Effective mass along ∇z from the ground state's density, in a tetragonal lattice with space group P4₃2₁2

In the infinite continuum, H = −∇² + (∇²√ρ)/√ρ has ground state √ρ, where

ρ = 1 + 0.3 C₁ − 0.25 C₂
C₁ = sin x cos z − sin x sin z + sin y cos z + sin y sin z
C₂ = sin(x + y) cos z + sin(x − y) sin z

The coordinates are the phases of the reciprocal basis vectors, in which ∇² = ∂x² + ∂y² + 0.75∂z². For small k along ∇z the lowest band is φ|k|². Bound φ = m/m*, which is also a mean-field condensate's superfluid fraction at this density.

Bounds are rounded outwards (lower ones down, upper ones up). Percentages come from the printed numbers.

For periodic u, the state √ρ exp(iκ(z + u)) has energy κ²J, where J = ⟨ρ|∇(z + u)|²⟩ is a mean over the cell. The best u is exact to order κ², so φ = min J/0.75. Subdividing the cell proves 0.26 ≤ ρ ≤ 1.74, so φ ≥ 0.26. By Cauchy–Schwarz, any conserved current also gives a lower bound. A uniform one gives φ ≥ 1/⟨1/ρ⟩ ≥ 0.85, and straight streamlines (Leggett) the mean of each line's harmonic mean, φ ≥ 0.86. At fixed z, ρ averages to 1, so no u(z) improves on φ ≤ 1.

Any u has a residual r = ∇·ρ∇(z + u), and correcting it would lower J by exactly ⟨r (−∇·ρ∇)⁻¹ r⟩. Replacing ρ there by its extremes puts the minimum between J − R/0.26 and J − R/1.74, where R = ⟨r (−∇²)⁻¹ r⟩. These ten waves are needed, with −∇²f = tf:

wave | t | mean square
f₁ = sin x cos z + sin x sin z − sin y cos z + sin y sin z | 1.75 | 1
f₂ = sin(x + y) sin z − sin(x − y) cos z | 2.75 | 1/2
f₃ = cos x − cos y | 1 | 1
f₄ = cos x sin 2z + cos y sin 2z | 4 | 1/2
f₅ = cos 2x cos y − cos x cos 2y | 5 | 1/2
f₆ = sin x sin y sin 2z | 5 | 1/8
f₇ = cos 2x cos 2z − cos 2y cos 2z | 7 | 1/2
f₈ = sin 2x sin y cos 2z − sin x sin 2y cos 2z | 8 | 1/4
f₉ = cos 2x cos y sin 2z + cos x cos 2y sin 2z | 8 | 1/4
f₁₀ = sin 2x sin 2y sin 2z | 11 | 1/8

∇z·∇C₁ = −0.75 f₁ and ∇z·∇C₂ = −0.75 f₂. So u = 0 has r = −0.225 f₁ + 0.1875 f₂ and R = 0.225²×1/1.75 + 0.1875²×(1/2)/2.75 ≈ 0.03532, giving 0.818 ≤ φ ≤ 0.973, which gains nothing from below. Next vary u in f₁ and f₂.

−∇·(C₁∇f₁) = 5 f₆ − (7/4) f₇
−∇·(C₂∇f₁) = (3/4) f₄ − f₅ + (7/4) f₈ − (7/4) f₉
−∇·(C₁∇f₂) = (1/2) f₃ + (5/4) f₄ + (3/2) f₅ + (9/4) f₈ − (9/4) f₉
−∇·(C₂∇f₂) = (7/4) f₇ + (11/4) f₁₀

With coefficients c₁ and c₂, J = 0.75 + 0.45 c₁ − 0.1875 c₂ + 1.75 c₁² + 1.375 c₂². Near its minimum, u = −0.13 f₁ + 0.07 f₂ has J ≈ 0.71469 and
r = 0.0025 f₁ − 0.005 f₂ − 0.0105 f₃ − 0.050625 f₄ + 0.001 f₅ + 0.195 f₆ − 0.037625 f₇ − 0.104125 f₈ + 0.104125 f₉ + 0.048125 f₁₀.
Then R ≈ 0.00219 (its largest parts being 43% from f₆, 15% from f₉ and 15% from f₈), so 0.9416 ≤ φ ≤ 0.9513. The best u has the symmetry of ∇z·∇ρ, and all such waves up to a cutoff give:

symmetrized waves in u | J/0.75 ≤ | φ ≥ | φ ≤ | width/(1 − φ) | time
3 with t ≤ 2.75 | 0.9528 | 0.9423 | 0.9513 | 18% | 0.9 ms
7 with t ≤ 5 | 0.9511 | 0.9461 | 0.9504 | 8.5% | 0.9 ms
16 with t ≤ 9 | 0.94984 | 0.94895 | 0.94971 | 1.5% | 0.9 ms
38 with t ≤ 16 | 0.94961 | 0.94942 | 0.94958 | 0.32% | 1 ms
84 with t ≤ 26.75 | 0.949550 | 0.949533 | 0.949547 | 0.028% | 2 ms
186 with t ≤ 45.75 | 0.94954388 | 0.94954315 | 0.94954377 | 0.0012% | 4 ms

So 1.05313733 ≤ m*/m ≤ 1.05313803. Second order in ρ − 1 gives 1 − 0.03532/0.75, which is provably too high, by about 6.7% of 1 − φ. Along ∇x, φ lies in [0.9602, 0.9603], so that direction is lighter.

Changing the modulation gives:

ρ | second order | certified φ
1 + 0.15 C₁ − 0.125 C₂ | 0.9882 | [0.9880, 0.9881]
1 − 0.25 C₂ | 0.9915 | [0.9913, 0.9914]
1 + 0.3 C₁ | 0.9614 | [0.9595, 0.9596]